Interpolating in the repulsion: masses 2, 1 and ∞ and charges −1, −1 and 4/3

In the 3D continuum (ħ = 1), three particles with masses 2, 1 and ∞ and charges −1, −1 and 4/3 have
H = p₁²/4 + p₂²/2 + 1/r₁₂ − 4/(3r₁₃) − 4/(3r₂₃).
E is the bottom of the spectrum, with particle 3 fixed.

Final and intermediate bounds are rounded outwards (lower ones down, upper ones up), with their coefficients rounded in the safe direction. Gaps come from the printed bounds.

1. Bazley's bound. Without 1/r₁₂ the ground state is exp(−8r₁₃/3 − 4r₂₃/3), at −16/9 − 8/9 = −8/3, and the next level is 2/3 higher. That alone gives E ≥ −2.6667. The bare ground state has ⟨r₁₂⟩ = 3/(16/3) + 3/(8/3) − (3·(8/3)² + 7·(8/3)·(4/3) + 3·(4/3)²)/(2·4³) = 185/144, so by Cauchy–Schwarz 1/r₁₂ is at least 1/(185/144) times its projector. That lifts this one state and leaves the next level where it is.
E ≥ −8/3 + min(1/(185/144), 2/3) = −2. Let E(c) be the energy with c/r₁₂ as the repulsion. The same value −2 already bounds E(0.857), since (2/3)·(185/144) ≤ 0.857, so the rest of the repulsion has gone unused.

2. A coupling at which nothing binds. Below the threshold, the deeper atom's energy, E(c) would be an eigenvalue (HVZ theorem), with an eigenfunction ψ. Following Lieb, take the inner product of its equation with r₁₃ψ. The p₁² term is positive by Hardy's inequality, particle 2's atom minus E(c) is positive, and particle 1's attraction gives minus its coupling. Adding the same for r₂₃ψ, c⟨(r₁₃ + r₂₃)/r₁₂⟩ is less than the sum of the attractive couplings, and it is at least c by the triangle inequality. At c = 4/3 + 4/3 = 8/3 no eigenvalue can lie below the threshold, so E(8/3) = −16/9.

3. Chords. E(c) is an infimum of linear functions, so it lies above its chords. More is true: after the best dilation a state has √(−⟨H⟩) = (net attraction)/(2√(kinetic energy)), which is linear in c, so their supremum √(−E) is convex and lies below its chords.
On the chord from c = 0 to 8/3, E = E(1) gives the far end the weight 1/(8/3) = 3/8:
E ≥ −(5/8)·(8/3) − (3/8)·(16/9) = −7/3 ≥ −2.3334,
E ≥ −((5/8)·√(8/3) + (3/8)·√(16/9))² ≥ −2.3123.
On the chord from c = 0.857 to 8/3, E = E(1) gives the far end the weight (1 − 0.857)/(8/3 − 0.857) = 429/5429:
E ≥ −(5000/5429)·2 − (429/5429)·(16/9) ≥ −1.9825,
E ≥ −((5000/5429)·√2 + (429/5429)·√(16/9))² ≥ −1.9820.

4. A trial state. Any state's mean energy bounds E from above. Put r₁₂ = x + y, r₁₃ = x + z, r₂₃ = y + z, with volume r₁₂r₁₃r₂₃ dx dy dz. For the weight exp(−αx − βy − γz), let Π = αβγ. In units of 1/Π³, the overlap (the integral of 1) is 2(α + β + γ)(αβ + αγ + βγ) − 4Π, and the integral of 1/r₁₂ is 2α²β² + (α + β + γ)Π. By parts, ψ = e^(−F) has ⟨p²⟩ = ⟨∇²F⟩/2. Between two exponentials with exponents a, b and a′, b′ at a particle, its p² gives (a + b)(a′ + b′) − (ab′ + a′b)(1 − cos θ), with θ the angle there, and the integral of 1 − cos θ₁ is 4α²(β + γ). Take ψ = φ + χ/2, with φ = exp(−6r₁₃ − r₂₃) and χ = exp(2r₁₂ − 6r₁₃ − 5r₂₃).
φ² has (α, β, γ) = (12, 2, 14), Π = 336 and overlap 2·28·220 − 4·336 = 10976. 1/r₁₂ gives 2·24² + 9408 = 10560, 1/r₁₃ gives 2·168² + 9408 = 65856 and 1/r₂₃ gives 2·28² + 9408 = 10976.
Then p₁² gives 6·65856 = 395136 and p₂² gives 10976. The kinetic energy is (1/4)·395136 + (1/2)·10976 = 104272 and the net attraction is −10560 + (4/3)·65856 + (4/3)·10976 = 275648/3.
φχ has (α, β, γ) = (10, 4, 18), Π = 720 and overlap 2·32·292 − 4·720 = 15808. 1/r₁₂ gives 2·40² + 23040 = 26240, 1/r₁₃ gives 2·180² + 23040 = 87840 and 1/r₂₃ gives 2·72² + 23040 = 33408. The three 1 − cos θ give 8800, 1792 and 18144.
Then p₁² gives 24·15808 + 12·8800 = 484992 and p₂² gives 3·15808 + 2·1792 = 51008. The kinetic energy is (1/4)·484992 + (1/2)·51008 = 146752 and the net attraction is −26240 + (4/3)·87840 + (4/3)·33408 = 135424.
χ² has (α, β, γ) = (8, 6, 22), Π = 1056 and overlap 2·36·356 − 4·1056 = 21408. 1/r₁₂ gives 2·48² + 38016 = 42624, 1/r₁₃ gives 2·176² + 38016 = 99968 and 1/r₂₃ gives 2·132² + 38016 = 72864.
Then p₁² gives −2·42624 + 6·99968 = 514560 and p₂² gives −2·42624 + 5·72864 = 279072. The kinetic energy is (1/4)·514560 + (1/2)·279072 = 268176 and the net attraction is −42624 + (4/3)·99968 + (4/3)·72864 = 563456/3.
Relative to φ², the other two have the weights (7/15)³ ≈ 0.1016296 and (1/4)·(7/22)³ ≈ 0.008053156. The sums are about 12754.96 for the norm, 121346.0 for the kinetic energy and 107158.3 for the attraction.
Multiplying the exponents by λ gives ⟨H⟩ ≤ 9.51364λ² − 8.40130λ. At λ ≈ 0.4415, E ≤ −8.40130²/(4·9.51364) ≤ −1.8547.

Result: −1.9820 ≤ E ≤ −1.8547. Relative to the threshold's magnitude, 16/9, the gaps are 45.7% (no repulsion), 8.2% (Bazley), 26.9% (chord from 0), 25.7% (its square-root form), 7.2% (chord from 0.857) and 7.2% (square-root chord from 0.857). A large basis gives −1.8579 (uncertified), 0.1241 above the lower bound and 0.0032 below the upper. The last particle's binding energy is between 0.0769 and 0.2043.